Deep tunnelling of CD₃ in 2-fluoro-3-methylpyridine

The CD₃ group of 2-fluoro-3-methylpyridine (SMILES Cc1cccnc1F) turns about its C–C bond. In cm⁻¹, on 2π-periodic functions,

H = −2.75 d²/dφ² + V, V = 287(1 − cos 3φ)/2 − 5(1 − cos 6φ)/2.

V was fitted to MP2/def2-TZVP energies along a relaxed scan, and F = 2.75 comes from the reduced moment of inertia; the rounded numbers define H.

The ground state, of energy E₀, has period 2π/3. The lowest level whose state gains a phase exp(2πi/3) over that angle lies higher by δ. Bound δ without subtracting two energies. All claims are about this model, not about experiment.

Bounds on E₀, δ and the integrals M and R are rounded outwards (lower ones down, upper ones up), but the tabulated q± and ψ± to the nearest. Ratios, percentages and bounds on δ come from the printed numbers.

Put θ = 3φ, let ψ be the ground state, and write M = ∫ψ² dθ and R = ∫ψ⁻² dθ over one period. Write the other state as fψ, with f(θ + 2π) = exp(2πi/3)f(θ). Then δ = min 24.75∫ψ²|f′|²/∫ψ²|f|². Over any period f changes by √3|f|, so by Cauchy–Schwarz 3|f|² ≤ R∫ψ²|f′|², and δ ≥ 74.25/(MR). Since 4·5 < 287, V rises all the way from θ = 0 to π, and ψ falls. Now try f = 1 + (exp(2πi/3) − 1)t, with t(θ) = R⁻¹∫₀^θ ψ⁻². It has |f|² = 1 − 3t(1 − t), and ψ²t ≤ θ/R up to π, so ∫ψ²|f|² ≥ M − 3π²/R and δ ≤ 74.25/(MR − 3π²).

A rough E₀ is enough. With c = cos θ, exp(1.5c) has local energy 82.8125 − 106.375c + 60.6875c² ≥ 36.1, which is Barta's lower bound. The state cos^6(θ/2) has ⟨c⟩ = 6/7 and energy 24.75·6²/44 + 287/14 − 5·13/(7·8) ≈ 20.25 + 20.50 − 1.16. So 36.1 ≤ E₀ ≤ 39.6.

Start at the barrier top with ψ = 1, ψ′ = 0, and follow ψ″ = qψ, q = (V − E₀)/24.75, into the well. By Sturm's comparison a larger q makes ψ larger. On 6 steps of 30°, use q₊ = (max V − 36.1)/24.75 or q₋ = (min V − 39.6)/24.75, with values of ψ± at each step's end:

θ | V | q₋ | q₊ | ψ₋ | ψ₊
180° to 150° | 287.0 to 266.5 | 9.169 | 10.14 | 2.54 | 2.74
150° to 120° | 266.5 to 211.5 | 6.945 | 9.310 | 10.4 | 13.4
120° to 90° | 211.5 to 138.5 | 3.996 | 7.087 | 33.7 | 57.5
90° to 60° | 138.5 to 68.0 | 1.147 | 4.137 | 77.7 | 190
60° to 30° | 68.0 to 18.0 | −0.8737 | 1.289 | 120 | 447
30° to 0° | 18.0 to 0.0 | −1.600 | −0.7323 | held | 712

The first entries are cosh(3.028π/6) and cosh(3.184π/6). ψ₋ is held constant from the step on which it would turn down, since the true ψ keeps rising. Integrating exactly, M ≤ 2∫ψ₊² ≤ 493000 and R ≤ 2∫ψ₋⁻² ≤ 0.666, which already proves δ ≥ 0.000226 cm⁻¹. The table refines the steps, and its starred rows use 39.347 ≤ E₀ ≤ 39.349, from 9 plane waves and a Schur complement.

steps | M | R | δ | upper/lower | time
6 | [29600, 493000] | [0.629, 0.666] | [0.000226, 0.00400] | 18 | 1 ms
20 | [83800, 217000] | [0.631, 0.642] | [0.000532, 0.00141] | 2.7 | 2 ms
100 | [115000, 161000] | [0.6327, 0.6384] | [0.000722, 0.00103] | 1.43 | 9 ms
500 | [123000, 151000] | [0.6330, 0.6380] | [0.000770, 0.000955] | 1.24 | 40 ms
2500 | [124000, 149000] | [0.6331, 0.6379] | [0.000781, 0.000947] | 1.21 | 200 ms
2500* | [126220, 127030] | [0.637448, 0.637494] | [0.0009168, 0.0009232] | 1.0070 | 200 ms
20000* | [126560, 126680] | [0.6374669, 0.6374748] | [0.0009194, 0.0009207] | 1.0014 | 1.3 s

At 2500 steps the rough E₀ accounts for 96% of ln(upper/lower). In the end E₀ is known to 0.002 cm⁻¹ and δ to 1.3×10⁻⁶, or 0.14% of itself; subtraction would need both levels to 8 digits (uncertified, it gives 0.00091991). Half a tunnelling period of the CD₃ group in 2-fluoro-3-methylpyridine is about 1.8×10⁻⁸ s. Mathieu's deep-well formula 148.5·√(2/π)·s^(3/4)·exp(−4√s), with s = 287/24.75 ≈ 11.5960 and the term −5(1 − cos 6φ)/2 ignored, gives 0.000904, or 0.983 times the lower bound.

Gaps and ratios use the printed bounds unless stated. Intermediate decimals and uncertified values are each rounded from full precision. The final bounds are the row with 20000 steps, and the worked staircase is the first row.